Quantum Max Cut on a triangle-free graph with 10 vertices and 14 edges

On 10 qubits, hᵢⱼ = (1 − SWAPᵢⱼ)/2 projects on a singlet. Bound the top eigenvalue λ of Σ hᵢⱼ over the 14 edges 1–2, 1–9, 2–3, 2–7, 3–4, 3–6, 4–5, 5–6, 5–8, 6–7, 7–8, 7–10, 8–9, 9–10.

Bounds are rounded outwards (lower ones down, upper ones up). Percentages come from the printed bounds, and the share of λ that the matching achieves is rounded down.

Any state's score bounds λ from below. A maximum cut, {1,2,4,6,8,10} | {3,5,7,9}, misses 1–2, and scores 13/2 as a product state. Singlets on the matching 1–2, 3–6, 4–5, 7–10, 8–9 leave 1/4 on the other edges, and score 5 + 9/4 = 7.25.

From above, a star of d edges has Σh ≤ (d+1)/2, so the positive parts of 2⟨h⟩ − 1 form a fractional matching. Its dual, yᵢ + yⱼ ≥ 1 with y = 1 on {1,3,5,7,9} (0 elsewhere), gives λ ≤ (14 + 5)/2 = 9.5.

Squares of Hermitian operators are nonnegative, and expand by h² = h and {hᵢⱼ, hᵢₖ} = (hᵢⱼ + hᵢₖ − hⱼₖ)/2.
  (8 − 6h₁,₂ − 3h₂,₃ − 2h₂,₇)² = 64 − 45h₁,₂ − 27h₂,₃ − 19h₂,₇ − 9h₁,₃ − 6h₁,₇ − 3h₃,₇, weight 4
  (5 − h₂,₃ − 3(h₃,₄ + h₃,₆))² = 25 − 6h₂,₃ − 15(h₃,₄ + h₃,₆) − 1.5(h₂,₄ + h₂,₆) − 4.5h₄,₆, weight 12
  (2 − (h₄,₅ + h₅,₆ + h₅,₈))² = 4 − 2(h₄,₅ + h₅,₆ + h₅,₈) − 0.5(h₄,₆ + h₄,₈ + h₆,₈), weight 90
  (9 − 2h₂,₇ − 4(h₆,₇ + h₇,₈ + h₇,₁₀))² = 81 − 20h₂,₇ − 36(h₆,₇ + h₇,₈ + h₇,₁₀) − 4(h₂,₆ + h₂,₈ + h₂,₁₀) − 8(h₆,₈ + h₆,₁₀ + h₈,₁₀), weight 5
  (2 − (h₁,₉ + h₈,₉ + h₉,₁₀))² = 4 − 2(h₁,₉ + h₈,₉ + h₉,₁₀) − 0.5(h₁,₈ + h₁,₁₀ + h₈,₁₀), weight 90
The weighted sum is ≥ 0, with constant 4×64 + 12×25 + 90×4 + 5×81 + 90×4 = 1681. Dropping non-edges, each coefficient of −h should reach 180:
  1–2: 4×45 = 180
  1–9: 90×2 = 180
  2–3: 4×27 + 12×6 = 180
  2–7: 4×19 + 5×20 = 176, short by 4
  3–4: 12×15 = 180
  3–6: 12×15 = 180
  4–5: 90×2 = 180
  5–6: 90×2 = 180
  5–8: 90×2 = 180
  6–7: 5×36 = 180
  7–8: 5×36 = 180
  7–10: 5×36 = 180
  8–9: 90×2 = 180
  9–10: 90×2 = 180
Since h ≤ 1, λ ≤ (1681 + 4)/180 < 9.3612.

Diagonalization certifies 8.74261 ≤ λ ≤ 8.74262. Measured from the lower end, the stars are 8.7% off and these squares 7.1%. At level k of a hierarchy, a semidefinite program finds the best sum of squares of degree-k polynomials in Paulis or swaps:
  Pauli level 1 (45 moments): λ ≤ 12.9948, 49% off
  swap level 1 (675 moments, 0.2 s): λ ≤ 8.8716, 1.5% off
  Pauli level 2 (675 moments, 0.4 s): λ ≤ 8.7706, 0.32% off
  swap level 1 plus products of two edges (2254 moments, 6 s): λ ≤ 8.74262, <0.001% off

Uncertified ⟨h⟩ at swap level 1 (in brackets, the top eigenstate): 0.82 (0.91) on 1–2, 0.46 (0.29) on 1–9, 0.55 (0.48) on 2–3, 0.44 (0.40) on 2–7, 0.73 (0.76) on 3–4, 0.66 (0.65) on 3–6, 0.67 (0.67) on 4–5, 0.66 (0.68) on 5–6, 0.61 (0.57) on 5–8, 0.62 (0.57) on 6–7, 0.65 (0.69) on 7–8, 0.60 (0.62) on 7–10, 0.64 (0.64) on 8–9, 0.76 (0.82) on 9–10. The relaxation puts 12.034 on the 36 pairs within {1…9}, where a total spin ≥ 1/2 allows (9 − 1)(9 + 3)/8 = 12. That constraint alone gives 8.8695, closing 2% of the gap.

Total spin 5 scores 0. For each lower total spin S, the top eigenvalue, and its bound from swap level 1 with ⟨hS²⟩ = S(S+1)⟨h⟩ imposed:
  S = 4, irrep [9,1], dimension 10 − 1 = 9: 3.015; bound 3.015
  S = 3, irrep [8,2], dimension 45 − 10 = 35: 5.343; bound 5.518
  S = 2, irrep [7,3], dimension 120 − 45 = 75: 7.157; bound 7.413
  S = 1, irrep [6,4], dimension 210 − 120 = 90: 8.418; bound 8.594
  S = 0, irrep [5,5], dimension 252 − 210 = 42: 8.743; bound 8.820
Only S = 0 has a bound reaching λ.

By the printed squares alone, the matching achieves 7.25/9.3612 ≥ 77.4% of λ.